Casimir bounds for Ni₁₁ as an 11-site fragment of the honeycomb lattice

All 11 sites are Ni²⁺ (s = 1). H = Σ J Sᵢ·Sⱼ over 11 bonds (model values, cm⁻¹):
J = 12 on 4–6, 8–10
J = 10 on 1–2, 1–4, 9–11
J = 4 on 3–4, 3–5, 5–8, 6–7, 6–9, 8–9
Bound E₀, the lowest of its 177,147 energies, by splitting H into solvable pieces.

Bounds are rounded outwards (lower ones down, upper ones up). Gaps, the slack and its shares come from the printed numbers.

If H is a sum of pieces, E₀ is at least the sum of their lowest eigenvalues. S(A) sums the spins on the sites A, so S(A)² = Σ s(s+1) + 2Σ Sᵢ·Sⱼ. Two such spins of sizes a and b, coupled to c (written a ⊗ b → c), have S(A)·S(B) = [c(c+1) − a(a+1) − b(b+1)]/2.

Minimizing each bond, E₀ ≥ −3×10×1×(1 + 1) − 6×4×1×(1 + 1) − 2×12×1×(1 + 1) = −156. That would need S₄·S(1,3,6) = −3×2 = −6, below its minimum −4.

A star is a site with some of its neighbours. A linear program shares the couplings among stars:
  4 S₆·S(4,7,9) ≥ −4×1×(3 + 1) = −16
  4 S₈·S(5,9,10) ≥ −4×1×(3 + 1) = −16
  10 S₁·S(2,4) ≥ −10×1×(2 + 1) = −30
  4 S₃·S(4,5) ≥ −4×1×(2 + 1) = −12
  8 S₄·S₆ ≥ −8×1×(1 + 1) = −16
  8 S₈·S₁₀ ≥ −8×1×(1 + 1) = −16
  10 S₉·S₁₁ ≥ −10×1×(1 + 1) = −20
Pairs in several pieces get their full J: 8 + 4 = 12 on 4–6, 8–10. So E₀ ≥ −16 − 16 − 30 − 12 − 16 − 16 − 20 = −126.

Any state's mean energy bounds E₀ from above. A collinear state with 2, 4, 5, 7, 9, 10 down satisfies every bond and gives −2×12 − 3×10 − 6×4 = −78. In a coupled state Sᵢ acts as gᵢS(A) (projection theorem), with g = 1 at first. Joining A to B adds the energy K times the product S(A)·S(B), where K = Σ J gᵢgⱼ over the bonds between them:
  Align S(4,7) to 2: g = 1/2.
  S₉ with S₁₁, 1 ⊗ 1 → 0: product (0 − 2 − 2)/2 = −2, K = 10, energy −20.
  S₈ with S₁₀, 1 ⊗ 1 → 0: product (0 − 2 − 2)/2 = −2, K = 12, energy −24.
  S(4,7) with S₆, 2 ⊗ 1 → 1: product (2 − 6 − 2)/2 = −3, K = 12×(1/2) + 4×(1/2) = 8, energy −24; g scales by (6 − 3)/2 = 3/2 and −1/2.
  S₂ with S(4,6,7), 1 ⊗ 1 → 2: product (6 − 2 − 2)/2 = 1, K = 0, energy 0; g scales by 1/2 and 1/2.
  S₁ with S(2,4,6,7), 1 ⊗ 2 → 1: product (2 − 2 − 6)/2 = −3, K = 10×(1/2) + 10×(3/8) = 8.75, energy −26.25; g scales by (2 − 3)/2 = −1/2 and 3/2.
  S(1,2,4,6,7) with S₅, 1 ⊗ 1 → 2: product (6 − 2 − 2)/2 = 1, K = 0, energy 0; g scales by 1/2 and 1/2.
  S(1,2,4,5,6,7) with S₃, 2 ⊗ 1 → 1: product (2 − 6 − 2)/2 = −3, K = 4×(9/32) + 4×(1/2) = 3.125, energy −9.375.
So E₀ ≤ −20 − 2×24 − 26.25 − 9.375 = −103.625, with S = 1 carried by S(1…7).

method | certified E₀ | relative gap to −110.70
11 bonds | ≥ −156.00 | 41%
+ 19 stars | ≥ −126.00 | 14%
+ mixtures of S(A)², S(B)², S(A)·S(B) on pairs, ≤ 6 connected sites, stars or bicliques (0.4 s) | ≥ −126.00 | 14%
SDP, ⟨O†O⟩ ≥ 0 for O linear in the spins (55 moments, <0.1 s) | ≥ −156.01 | 41%
SDP, O quadratic (1595 moments, 2 s) | ≥ −111.72 | 0.92%
collinear | ≤ −78.00 | 30%
coupled | ≤ −103.62 | 6.4%
matrix-product state (80 multiplets kept, S = 1, 0.8 s) | ≤ −110.70 | 0

Uncertified ⟨Sᵢ·Sⱼ⟩ in the matrix-product state (coupled state in brackets): −1.700 (−1.500) on 1–2, −1.157 (−1.125) on 1–4, −0.917 (−0.844) on 3–4, −1.659 (−1.500) on 3–5, −1.505 (−1.500) on 4–6, −0.801 (0.000) on 5–8, −1.223 (−1.500) on 6–7, −0.681 (0.000) on 6–9, −0.601 (0.000) on 8–9, −1.837 (−2.000) on 8–10, −1.849 (−2.000) on 9–11. The last split's slack, −110.7 + 126 = 15.3, divides among its pieces by how far their means in that state (from unrounded correlations) exceed their minima:
piece | mean | minimum | share
8 S₄·S₆ | −12.04 | −16 | 26%
4 S₈·S(5,9,10) | −12.96 | −16 | 20%
4 S₆·S(4,7,9) | −13.64 | −16 | 15%
4 S₃·S(4,5) | −10.3 | −12 | 11%
10 S₉·S₁₁ | −18.5 | −20 | 10%
10 S₁·S(2,4) | −28.6 | −30 | 9%
8 S₈·S₁₀ | −14.7 | −16 | 8%
Rounding makes the shares total 99%.